Blume–Capel model on the maple-leaf lattice, with J₁, J₁′, J₁″ and D

The infinite maple-leaf lattice consists of the integer points (x, y) with x + 3y not divisible by 7, with metric R² = x² + xy + y². Each site has a spin S = 0 or ±1, and H = Σ J SᵢSⱼ + Σ D Sᵢ², counting each pair once, with couplings labelled by symmetry class.

class | R² | example | pairs per site
1 | 1 | (1,0) to (2,0) | 1
1′ | 1 | (1,0) to (0,1) | 1
1″ | 1 | (0,1) to (1,1) | 1/2

Bound the ground-state energy per site, E₀, for (J₁, J₁′, J₁″, D) = (10, 3, −4, 3), (8, −4, −8, 1), (4, 4, −3, 1) and (3, 1, −1, 2).

With spatial averages Q = ⟨S²⟩ and C = ⟨SᵢSⱼ⟩, the energy per site is E = J₁C₁ + J₁′C₁′ + (1/2)J₁″C₁″ + DQ. An inequality that holds in every state of a small cluster can be averaged over all the cluster's symmetry images. That makes it a linear constraint on these moments in any configuration, periodic or not. Below, a, b, c, … are the values on a cluster's sites, in order, and brackets give the classes of their pairs. Each step adds a constraint that the last optimum violates, and minimizes E again. The steps were picked from a wider search, with the final certificate known.

For (10, 3, −4, 3), E = 3Q + 10C₁ + 3C₁′ − 2C₁″. Term by term, E ≥ −15 at the moments (Q, C₁, C₁′, C₁″) = (0, −1, −1, 1).
On the pair a (0,1), b (1,1) [in class 1″], the integer N = a−b has ⟨N⟩ = 0 and ⟨N²⟩ = 2Q − 2C₁″, so N(N−1) ≥ 0 gives L₁ = Q − C₁″ ≥ 0. It was −1 at the last optimum; now linear programming gives E ≥ −13 at (0, −1, −1, 0).
On (1,0), (2,0) [in class 1], a² + ab ≥ 0 in all 3² states, so L₂ = Q + C₁ ≥ 0. It was −1; now E ≥ −12 at (1, −1, −1, 1).
On the equilateral triangle a (1,0), b (2,0), c (1,1) [all pairs in class 1], ab + ac + bc ≥ −1 in all 3³ states, so L₃ = 1 + 3C₁ ≥ 0. It was −2; now E ≥ −6 at (1/3, −1/3, −1, 1/3).
On (1,0), (0,1), (1,1) [ac in class 1; ab in 1′; bc in 1″], a² + b² + 2ab − ac − bc ≥ 0 in all 3³ states, so L₄ = 2Q − C₁ + 2C₁′ − C₁″ ≥ 0. It was −4/3; now E ≥ −13/3 at (1, −1/3, −2/3, 1).
On the sites of L₄, b² + c² + ab − ac − 2bc ≥ 0 in all 3³ states, so L₅ = 2Q − C₁ + C₁′ − 2C₁″ ≥ 0. It was −1/3; now E ≥ −38/9 at (1, −1/3, −7/9, 7/9).
On the sites of L₄, ab − ac − bc ≥ −1 in all 3³ states, so L₆ = 1 − C₁ + C₁′ − C₁″ ≥ 0. It was −2/9; now E ≥ −25/6 at (5/6, −1/3, −2/3, 2/3).
The certificate is E + 25/6 = (47/12)L₃ + (5/4)L₄ + (1/4)L₅ + (1/4)L₆, in which no term is negative. From above, a search of periodic cells suggests S = 0 where x − 4y ≡ 1, 3, 12, 19, 26 mod 35; S = −1 for 5, 6, 9, 15, 17, 18, 20, 23, 29, 31, 32, 34; otherwise S = +1 (30-site cell). Per cell SᵢSⱼ sums to −10 over 30, −20 over 30 and 10 over 15 pairs, which matches the optimum, so E₀ = −25/6.
Relative to the ordering energy (a uniformly random configuration’s energy minus this one’s), 2 + 25/6 = 37/6, the gap went 176%, 143%, 127%, 30%, 2.7%, 0.90%, 0, and dropping one constraint reopens it to 127% (L₃), 19% (L₄), 0.90% (L₅) or 0.90% (L₆). For general couplings the multipliers are (4J₁ + 2J₁′ − J₁″ − D)/12 on L₃, (2J₁′ + J₁″ + D)/4 on L₄, (D − 2J₁′ − J₁″)/4 on L₅ and (2J₁′ − J₁″ − 3D)/4 on L₆. Varying J₁′ alone, the proof holds for 5/2 ≤ J₁′ ≤ 7/2. Above 7/2 the structure is beaten by S = −1 where 2x − y ≡ 1, 2, 5, 6, 10, 11 mod 14; otherwise S = +1 (12-site cell), with moments (1, −1/3, −1, 1/3).

For (8, −4, −8, 1), E = Q + 8C₁ − 4C₁′ − 4C₁″. With L₁ to L₆, E ≥ −29/3 at (1, −1/3, 1, 1).
On the sites of L₄, (a−2b+c)(a−2b+c−1) ≥ 0 gives L₇ = 3Q + C₁ − 2C₁′ − 2C₁″ ≥ 0. It was −4/3; now E ≥ −7 at (1, −1/3, 1, 1/3).
On the sites of L₄, −ab + ac − bc ≥ −1 in all 3³ states, so L₈ = 1 + C₁ − C₁′ − C₁″ ≥ 0. It was −2/3; now E ≥ −43/9 at (5/9, −1/3, 1, −1/3).
On (1,0), (0,1) [in class 1′], (b−a)(b−a−1) ≥ 0 gives L₉ = Q − C₁′ ≥ 0. It was −4/9, but (5/9, −1/3, 5/9, 1/9) still reaches −43/9.
On the sites of L₃, a² + b² + c² + 2ab + 2ac + 2bc ≥ 0 in all 3³ states, so L₁₀ = Q + 2C₁ ≥ 0. It was −1/9; now E ≥ −14/3 at (2/3, −1/3, 2/3, 0).
The certificate is E + 14/3 = (2/3)L₃ + 4L₈ + L₁₀. Take S = −1 where x − 4y ≡ 1, 3, 4, 6, 12, 16 mod 21; S = +1 for 9, 10, 13, 15, 18, 19; otherwise S = 0 (18-site cell). Per cell SᵢSⱼ sums to −6 over 18, 6 over 18 and 3 over 9 pairs, and the moments are (2/3, −1/3, 1/3, 1/3), so E₀ = −14/3.
Relative to the ordering energy, 2/3 + 14/3 = 16/3, the gap went 94%, 44%, 2.1%, 2.1%, 0, and dropping one constraint reopens it to 6.3% (L₃), 44% (L₈) or 2.1% (L₁₀). The simpler choice of S = −1 where 2x − y ≡ 1, 2, 3, 11, 12, 13 mod 14; otherwise S = +1 (12-site cell) has moments (1, −1/3, 1, −1/3), so the certificate's nonzero term is L₁₀ = 1/3, and it lies 1/3 above the lower bound.

For (4, 4, −3, 1), E = Q + 4C₁ + 4C₁′ − (3/2)C₁″. With L₁ to L₁₀, E ≥ −29/6 at (1, −1/3, −1, 1/3).
The certificate is E + 29/6 = (11/6)L₃ + (1/2)L₄ + L₆ + 2(1 + C₁′). Take S = −1 where 2x − y ≡ 1, 2, 5, 6, 10, 11 mod 14; otherwise S = +1 (12-site cell). Per cell SᵢSⱼ sums to −4 over 12, −12 over 12 and 2 over 6 pairs, which matches the optimum, so E₀ = −29/6.
Relative to the ordering energy, 2/3 + 29/6 = 11/2, dropping one constraint reopens the gap to 17% (L₃) or 6.1% (L₄). Dropping just L₆ costs nothing. As C₁″ = 1/3 − (1/3)L₃ − L₆ + (1 + C₁′), any configuration within ε of E₀ has 1/3 − ε ≤ C₁″ ≤ 1/3 + (1/2)ε.

For (3, 1, −1, 2), E = 2Q + 3C₁ + C₁′ − (1/2)C₁″. With L₁ to L₁₀, E ≥ −1/2 at (2/3, −1/3, −1, −1/3).
The certificate is E + 1/2 = (1/2)L₃ + (1/2)L₄ + L₁₀. Take S = −1 where x − 4y ≡ 1, 3, 4, 6, 12, 16 mod 21; S = +1 for 2, 5, 8, 11, 17, 20; otherwise S = 0 (18-site cell). Per cell SᵢSⱼ sums to −6 over 18, −12 over 18 and 3 over 9 pairs, and the moments are (2/3, −1/3, −2/3, 1/3), so E₀ = −1/2.
Relative to the ordering energy, 4/3 + 1/2 = 11/6, dropping one constraint reopens the gap to 14% (L₃), 18% (L₄) or 18% (L₁₀). The simpler choice of S = −1 where 2x − y ≡ 3, 4 mod 7; S = +1 for 2, 5; otherwise S = 0 (6-site cell) has moments (2/3, −1/3, −1/3, 2/3), so the certificate's nonzero term is L₄ = 1/3, and it lies (1/2)·(1/3) = 1/6 above the lower bound.

The searches whose results were kept took 0.2 s.